Two unequal rooms joined by one door

The hard box 0 < x < 21, 0 < y < 12 has a thin hard wall at x = 13, open for 3 < y < 7. Bound the lowest levels of the continuum −∇².

Bounds, including those on the lowest level's shift, are rounded outwards (lower ones down, upper ones up). Gaps, percentages and the shift come from the printed numbers.

Without the wall, the first levels are 65π²/7056 = 0.09092 and 113π²/7056 = 0.1581. With the door shut, the first is 313π²/24336 = 0.1269389. At energy E, the mode sin qy with q = mπ/12 has κ = √(q² − E), and with unit value at the wall and zero at both ends, its slope drops there by D = κ(coth 13κ + coth 8κ).

Weinstein's method lowers the levels by relaxing ψ = 0 on the wall to the single condition ∫gψ dy = 0. Take g = 1 on (0, 2.75), 9 on (2.75, 3), 12 on (7, 7.25) and 1 on (7.25, 12), so that G = ∫g sin qy dy = [1 + 8 cos(11q/4) − 9 cos(3q) + 12 cos(7q) − 11 cos(29q/4) − cos(12q)]/q. At E = 0.12:

m | κ | D | G | G²/D ≤
1 | 0.22685i | −1.220 | 7.948 | −51.77
2 | 0.39263 | 0.7868 | −1.186 | 1.79
3 | 0.7049 | 1.410 | 4.149 | 12.21
4 | 0.9882 | 1.976 | 4.226 | 9.04
5 | 1.2623 | 2.525 | 0.439 | 0.08
6 | 1.532 | 3.064 | −4.629 | 7.00
7 | 1.7996 | 3.599 | 0.834 | 0.20
8 | 2.0655 | 4.131 | 0.694 | 0.12
9 | 2.3306 | 4.661 | −1.213 | 0.32
10 | 2.595 | 5.190 | 1.664 | 0.54

The later terms add at most 18.73, for a total of at most −1.74. A negative total means that the constraint removes the one level below E, so λ₁ ≥ 0.12. From above, let ψ solve −∇²ψ = Eψ in each room. Across the door it is piecewise linear, with 0 at the ends and 2 at 3.5, 3 at 5 and 2 at 6.5. Its transform is F = [−4 sin(3q) + 10/3 sin(7q/2) + 4/3 sin(5q) + 10/3 sin(13q/2) − 4 sin(7q)]/q². At E = 0.122:

m | κ | D | F | F²D ≤
1 | 0.23122i | −1.759 | 7.953 | −111.2
2 | 0.39007 | 0.7817 | 3.734 | 10.9
3 | 0.7035 | 1.407 | −4.453 | 27.9
4 | 0.9872 | 1.974 | −4.212 | 35.1
5 | 1.2615 | 2.523 | 0.863 | 1.9
6 | 1.5315 | 3.063 | 1.872 | 10.8
7 | 1.799 | 3.598 | 0.162 | 0.1
8 | 2.065 | 4.130 | 0.263 | 0.3
9 | 2.330 | 4.660 | 0.615 | 1.8
10 | 2.5946 | 5.189 | −0.538 | 1.6

The later terms add at most 18.7, for a total of at most −2.1. This has the sign of ∫|∇ψ|² − Eψ², so λ₁ ≤ 0.122. With several functions of each kind the sums become matrices, whose negative eigenvalues count the levels. The first row below starts afresh, with a constant g on each piece of wall and a single hat function in each door, and later rows subdivide these, most finely near the wall's tips.

functions g, ψ | λ₁ | λ₂ | λ₃ | λ₄ | λ₁'s gap/shift | time
2, 1 | 0.1168 to 0.1232 | 0.186 to 0.207 | 0.278 to 0.290 | 0.3304 to 0.3320 | 117% | 0.1 s
8, 5 | 0.12121 to 0.12174 | 0.1990 to 0.2009 | 0.2850 to 0.2861 | 0.3311 to 0.3315 | 9.7% | 0.1 s
16, 11 | 0.12141 to 0.12154 | 0.1997 to 0.2002 | 0.2854 to 0.2857 | 0.3313 to 0.3314 | 2.4% | 0.2 s
32, 21 | 0.121468 to 0.121482 | 0.1999 to 0.2000 | 0.2854 to 0.2856 | 0.3313 to 0.3314 | 0.26% | 0.3 s

The shift of λ₁ from the shut room is 0.005456 to 0.005471, and the table divides by the first. That is 15% of what removing the wall would give, with 33% of it open.